Classical Heisenberg spins on the Lieb lattice, with J₁, J₂, J₃ and J₃″

The infinite Lieb lattice consists of the integer points (x, y) with no odd coordinate (type A) or one (type B), with metric R² = x² + y². Each site has a classical unit vector S in three dimensions, and H = Σ J Sᵢ·Sⱼ, counting each pair once, with couplings labelled by symmetry class.

class | R² | example | pairs per site
1 | 1 | (0,0) to (1,0), A–B | 4/3
2 | 2 | (1,0) to (0,1), B–B | 4/3
3 | 4 | (0,0) to (2,0), A–A | 2/3
3″ | 4 | (0,1) to (2,1), B–B, no site at its midpoint | 2/3

Bound the ground-state energy per site, E₀, for (J₁, J₂, J₃, J₃″) = (12, 4, 12, 9), (−3, 2, 2, 1), (−10, 1, 2, 3) and (20, 11, −2, −4).

Decimal bounds are rounded outwards (lower ones down, upper ones up). Gaps come from the printed bounds.

The Luttinger–Tisza method relaxes |S| = 1 on every site to ⟨|S|²⟩ = 1 on average. The energy is then a quadratic form in Fourier modes, so E₀ ≥ min λ(k), where λ is the lowest eigenvalue of Λ = ½ Σ J e^(ik·r), summed over the separations r from one sublattice to another. Here k·r = ux + vy, and the sublattices are those of (0,0), (0,1) and (1,0). The nonzero upper entries are
Λ₁₁ = J₃(cos 2u + cos 2v)
Λ₁₂ = J₁ cos v
Λ₁₃ = J₁ cos u
Λ₂₂ = J₃″ cos 2u
Λ₂₃ = 2J₂ cos u cos v
Λ₃₃ = J₃″ cos 2v

Symmetric points of the zone, with some exact eigenvalues, are:
k₁ = (0°, 0°): J₃″ − 2J₂, and two more
k₂ = (90°, 0°): J₃″, and two more
k₃ = (90°, 90°): −2J₃, −J₃″ (×2)

For (12, 4, 12, 9), in terms of each class's mean C = ⟨Sᵢ·Sⱼ⟩, the energy per site is E = 16C₁ + (16/3)C₂ + 8C₃ + 6C₃″ ≥ −106/3. A squared sum of the spins a, b, c, … of a cluster is never negative, and averaging it over the cluster's symmetry images constrains these means. Brackets give the classes of its pairs. Elaborate squares can do better than simple ones, but are listed only where they match the best bound from λ.
On the straight row a (0,0), b (1,0), c (2,0) [ab, bc in class 1; ac in 3], L₁ = ⟨|a + b + c|²⟩ = 3 + 4C₁ + 2C₃ ≥ 0.
On the square a (1,0), b (0,1), c (2,1), d (1,2) [ab, ac, bd, cd in 2; ad, bc in 3″], ⟨|a + b + c + d|²⟩ = 4 + 8C₂ + 4C₃″, so L₂ = 1 + 2C₂ + C₃″ ≥ 0. So E + 18 = 4L₁ + (8/3)L₂ + (10/3)(1 + C₃″) ≥ 0.
In floating point, λ = 1, −17.3160, −24 at the symmetric points. The least found is −24, at k₃. That is weaker than the bound so far. The eigenvector at (90°, 90°) would need |S|² = (3, 0, 0) on the sublattices.
Lyons and Kaplan fix ⟨|S|²⟩ on each type of site, so a shift of Λ’s diagonal that sums to zero costs unit spins nothing. Adding 6 on A and −3 on B lifts the least λ to −18, at k₂ and k₃.
Coplanar spins at azimuth k·r + φ on the site at r (one φ for each sublattice), with k = (76.1°, 76.1°), φ = (0°, 180°, 180°), all at polar angle 90° (as whenever none is given), have C = (−0.240228, 0.057710, −0.884581, −0.884581) and E ≤ −15.9199. Noncoplanar spins with periods (4,0), (0,4), pointing along [−1,0,1] at (0,0); [0,−1,−1] at (1,0), (3,0); [0,1,−1] at (0,1), (0,3); [1,1,0] at (2,0); [1,−1,0] at (0,2); [0,−1,1] at (2,1), (2,3); [0,1,1] at (1,2), (3,2); [−1,0,−1] at (2,2), have C = (−1/2, 0, −1/2, −1) and E = −18. So E₀ = −18. Relative to the size of the upper bound, the gaps were 96% (bonds) and 0 (squares).

For (−3, 2, 2, 1), E = −4C₁ + (8/3)C₂ + (4/3)C₃ + (2/3)C₃″ ≥ −26/3.
On the sites of L₁, L₃ = ⟨|a − b + c|²⟩ = 3 − 4C₁ + 2C₃ ≥ 0.
On (0,0), (1,0), (0,1) [ab, ac in 1; bc in 2], L₄ = ⟨|b + c − a|²⟩ = 3 − 4C₁ + 2C₂ ≥ 0. So E + 13/3 = (2/3)L₂ + (2/3)L₃ + (1/3)L₄ + (2/3)(1 + C₂) ≥ 0.
Here λ = −3, −3.5414, −4 at the symmetric points. The least found is −4, at k₃. A grid of N steps along each reciprocal period misses at most B(2π/N)²/8, where B sums bounds on Λ's second derivatives in those phases. With B = 11/2, the grids N = 8, 64, 8192 (refined only where needed, in interval arithmetic) each have the least λ = −4, and so prove E₀ ≥ −4.43, −4.0067, −4.0001. The eigenvector at (90°, 90°) would need |S|² = (3, 0, 0) on the sublattices.
Adding 3/4 on A and −3/8 on B lifts the least λ to −3.4951, at k₂. With B = 11/2, the grid N = 8192 has the least λ = −3.49509, and so proves E₀ ≥ −3.4951.
Coplanar spins with k = (72.5°, −72.5°), φ = (0°, 0°, 0°) have C = (0.300706, 0.090424, −0.819152, −0.819152) and E ≤ −2.5999. Noncoplanar spins with k = (90°, 72.9°), φ = (180°, 180°, 0°) and polar angles (91.7°, 23.1°, 180°) have C = (0.058845, −0.919821, −0.911856, 0.846072) and E ≤ −3.3399. Coplanar spins, optimized in the 12-site cell with periods (4,0), (0,4) (directions not listed), have C = (0.7071, 0, 0, −1) and E ≤ −3.4950. So −3.4951 ≤ E₀ ≤ −3.4950. The gaps were 148% (bonds), 24% (squares), 14% (Luttinger–Tisza) and 0.0029% (Lyons–Kaplan, all from the grid and rounding).

For (−10, 1, 2, 3), E = −(40/3)C₁ + (4/3)C₂ + (4/3)C₃ + 2C₃″ ≥ −18.
On the sites of L₂, ⟨|a − b − c + d|²⟩ = 4 − 8C₂ + 4C₃″, so L₅ = 1 − 2C₂ + C₃″ ≥ 0.
On the sites of L₄, ⟨|2a − b − c|²⟩ = 6 − 8C₁ + 2C₂, so L₆ = 3 − 4C₁ + C₂ ≥ 0. So E + 12 = (2/3)L₃ + (2/3)L₅ + (8/3)L₆ + (4/3)(1 + C₃″) ≥ 0.
Here λ = −9.6510, −11.6119, −4 at the symmetric points. The least found is −11.6119, at k₂. With B = 9, the grids N = 8, 64, 8192 each have the least λ = −11.61187, and so prove E₀ ≥ −12.31, −11.623, −11.6119. The eigenvector at (90°, 0°) would need |S|² = (1.28, 1.72, 0) on the sublattices.
Adding 19/7 on A and −19/14 on B lifts the least λ to −11.4281, at k₂. With B = 9, the grid N = 8192 has the least λ = −11.42809, and so proves E₀ ≥ −11.4281.
Coplanar spins with k = (33.6°, 33.6°), φ = (0°, 0°, 0°) have C = (0.83292, 0.69376, 0.38752, 0.38752) and E ≤ −8.8888. Coplanar spins with k = (90°, 0°), φ = (0°, 0°, 0°) and polar angles (38°, 62.9°, 0°) have C = (0.847527, 0.455545, 0.620961, 0.207521) and E ≤ −9.4499. Coplanar spins, optimized in the 12-site cell with periods (4,0), (0,4) (directions not listed), have C = (0.7071, 0, 0, −1) and E ≤ −11.4280. So −11.4281 ≤ E₀ ≤ −11.4280. The gaps were 58% (bonds), 5.0% (squares), 1.6% (Luttinger–Tisza) and 0.00088% (Lyons–Kaplan, all from the grid and rounding).

For (20, 11, −2, −4), E = (80/3)C₁ + (44/3)C₂ − (4/3)C₃ − (8/3)C₃″ ≥ −136/3.
On the sites of L₄, L₇ = ⟨|a + b + c|²⟩ = 3 + 4C₁ + 2C₂ ≥ 0. So E + 76/3 = (20/3)L₇ + (4/3)(1 + C₂) + (4/3)(1 − C₃) + (8/3)(1 − C₃″) ≥ 0.
Here λ = −26, −18.0998, 4 at the symmetric points. The least found is −26, at k₁. That is weaker than the bound so far. The eigenvector at (0°, 0°) would need |S|² = (0, 3/2, 3/2) on the sublattices.
Adding −28/11 on A and 14/11 on B lifts the least λ to −272/11, at k₁. With B = 21, the grid N = 8192 has the least λ = −272/11, and so proves E₀ ≥ −24.7273.
Coplanar spins with k = (0°, 0°), φ = (0°, 117°, −117°) have C = (−0.453990, −0.587785, 1, 1) and E ≤ −24.7272. So −24.7273 ≤ E₀ ≤ −24.7272. The gaps were 83% (bonds), 2.5% (squares) and 0.00040% (Lyons–Kaplan, all from the grid and rounding).